Order of two Bloch levels at Γ in a hexagonal lattice with plane group p6mm

A particle in the infinite continuum has H = −∇² + V, with

V = −0.2 C₁
C₁ = cos x + cos y + cos(x − y)

The coordinates are the phases bᵢ·r of the cell's reciprocal basis, so ∇² = ∂x² + ∂x∂y + ∂y², with energies in units of ħ²b₁²/2m. Reciprocal vectors G = (h, j) have integer entries, and |G|² = h² + hj + j².

At Bloch vector k = (0, 0), sector A is even under (x, y) → (y, x), and odd under (−y, −x). Sector B is even under (−x + y, y), and odd under (−x, −x + y). Bound their lowest levels, E_A and E_B, and Δ = E_B − E_A.

Bounds and percentage ranges are rounded outwards (lower limits down, upper ones up). Percentages, and bounds on Δ for this V, come from the printed numbers.

Term by term, V ≥ v = −(0.2×3) = −0.6.

Sector A has symmetrized waves of kinetic energy 1, 3, 3, …, of which five are needed.

function | kinetic energy t | mean square
f₁ = sin x + sin y | 1 | 1
f₂ = sin(2x − y) − sin(x − 2y) | 3 | 1
f₃ = sin(x + y) | 3 | 1/2
f₄ = sin 2x + sin 2y | 4 | 1
f₅ = sin(2x + y) + sin(x + 2y) | 7 | 1

C₁f₁ = (1/2) f₁ + (1/2) f₂ + f₃ + (1/2) f₄
Vf₁ = −0.1 f₁ − 0.1 f₂ − 0.2 f₃ − 0.1 f₄
C₁f₃ = (1/2) f₁ + (1/2) f₄ + (1/2) f₅
Vf₃ = −0.1 f₁ − 0.1 f₄ − 0.1 f₅

So f₁ has energy θ = 1 − 0.1 = 0.9, and squared couplings (after normalization) w₂ = 0.1² = 0.01, w₃ = 0.2²/2 = 0.02 and w₄ = 0.1² = 0.01. Orthogonal to f₁ and f₃, H ≥ t + v ≥ 3 − 0.6 = 2.4. So E = 0.8792 is a lower bound if the Schur complement of H − E on f₁ and f₃ is nonnegative. Each other function lowers that by at most the product of its couplings over t + v − E, which leaves [[a, b], [b, c]], with
a = 0.0208 − 0.01/1.5208 − 0.01/2.5208 ≥ 0.01025
c = 1.0604 − 0.01/2.5208 − 0.01/5.5208 ≥ 1.05462
|b| = |−0.1 − 0.01/2.5208| ≤ 0.10397
As a > 0 and ac ≥ b², E_A ≥ 0.8792. From above, f₁ + u f₃ has energy (0.9 − 0.2 u + 1.5 u²)/(1 + 0.5 u²), and u = 0.095 gives E_A ≤ 0.8906.

Sector B starts at t = 1, 4, 7, …, of which four are needed.

function | t | mean square
g₁ = sin x − sin y − sin(x − y) | 1 | 3/2
g₂ = sin 2x − sin 2y − sin(2x − 2y) | 4 | 3/2
g₃ = sin(3x − 2y) − sin(3x − y) + sin(2x − 3y) − sin(2x + y) − sin(x − 3y) + sin(x + 2y) | 7 | 3
g₄ = sin 3x − sin 3y − sin(3x − 3y) | 9 | 3/2

C₁g₁ = −g₁ + (1/2) g₂
Vg₁ = 0.2 g₁ − 0.1 g₂
C₁g₂ = (1/2) g₁ − (1/2) g₃ + (1/2) g₄
Vg₂ = −0.1 g₁ + 0.1 g₃ − 0.1 g₄

Here θ = 1 + 0.2 = 1.2, and w₂ = 0.1² = 0.01. Keeping g₁ and g₂, with E = 1.1964 below 7 − 0.6:
a = 0.0036
c = 2.8036 − 0.02/5.2036 − 0.01/7.2036 ≥ 2.79836
b = −0.1
As a > 0 and ac ≥ b², E_B ≥ 1.1964. From above, g₁ + u g₂ has energy (1.2 − 0.2 u + 4 u²)/(1 + u²), and u = 0.036 gives E_B ≤ 1.1965.

So far 0.3058 ≤ Δ ≤ 0.3173, which already puts A lower. Now let P project on a sector's n functions of least kinetic energy, listed above or not. Ritz's upper bound ignores the rest. Schur's lower bound keeps the couplings to them, but lowers V to −0.6 among them. Aronszajn's lowers W = V + 0.6 ≥ 0 to WP(PWP)⁻¹PW, and also bounds the second level, which Temple's inequality needs.

sector | n | Ritz (upper) | Schur | Aronszajn | Temple | (upper − best lower)/splitting | time
A | 1 | 0.900 | 0.876 | 0.877 | 0.873 | 7.3% | 2 ms
A | 3 | 0.8859 | 0.8806 | 0.8808 | 0.8795 | 1.6% | 2 ms
A | 7 | 0.8815937 | 0.8815914 | 0.8815914 | 0.8815857 | 0.00073% | 2 ms
B | 1 | 1.2000 | 1.1954 | 1.1954 | 1.1954 | 1.5% | 3 ms
B | 3 | 1.1964289 | 1.1964269 | 1.1964269 | 1.1964239 | 0.00064% | 2 ms
B | 7 | 1.19642706 | 1.19642705 | 1.19642705 | 1.19642705 | 3.2×10⁻⁶% | 2 ms

Hence 0.31483335 ≤ Δ ≤ 0.31483566, and A is lower. Among all the levels at this k (uncertified), E_A is shared by bands 3 and 4 and E_B is band 7.

First-order perturbation theory gives Δ = 0.3. Second order gives 0.9 − 0.03/2 − 0.01/3 ≈ 0.8816667 for A, which is provably too high, by 0.023% to 0.024% of |Δ|. For B it gives 1.2 − 0.01/3 ≈ 1.1966667, which is provably too high, by about 0.076% of |Δ|.

With λV in place of V, the two unrounded second-order sums predict Δ ≈ 0.3 λ + 0.015 λ².

λ | predicted | certified Δ
−1 | −0.285 | [−0.285, −0.284]
0.25 | 0.0759 | [0.0759, 0.0760]
0.5 | 0.154 | [0.153, 0.154]
1 | 0.315 | [0.314, 0.315]
2 | 0.660 | [0.657, 0.658]
4 | 1.44 | [1.41, 1.42]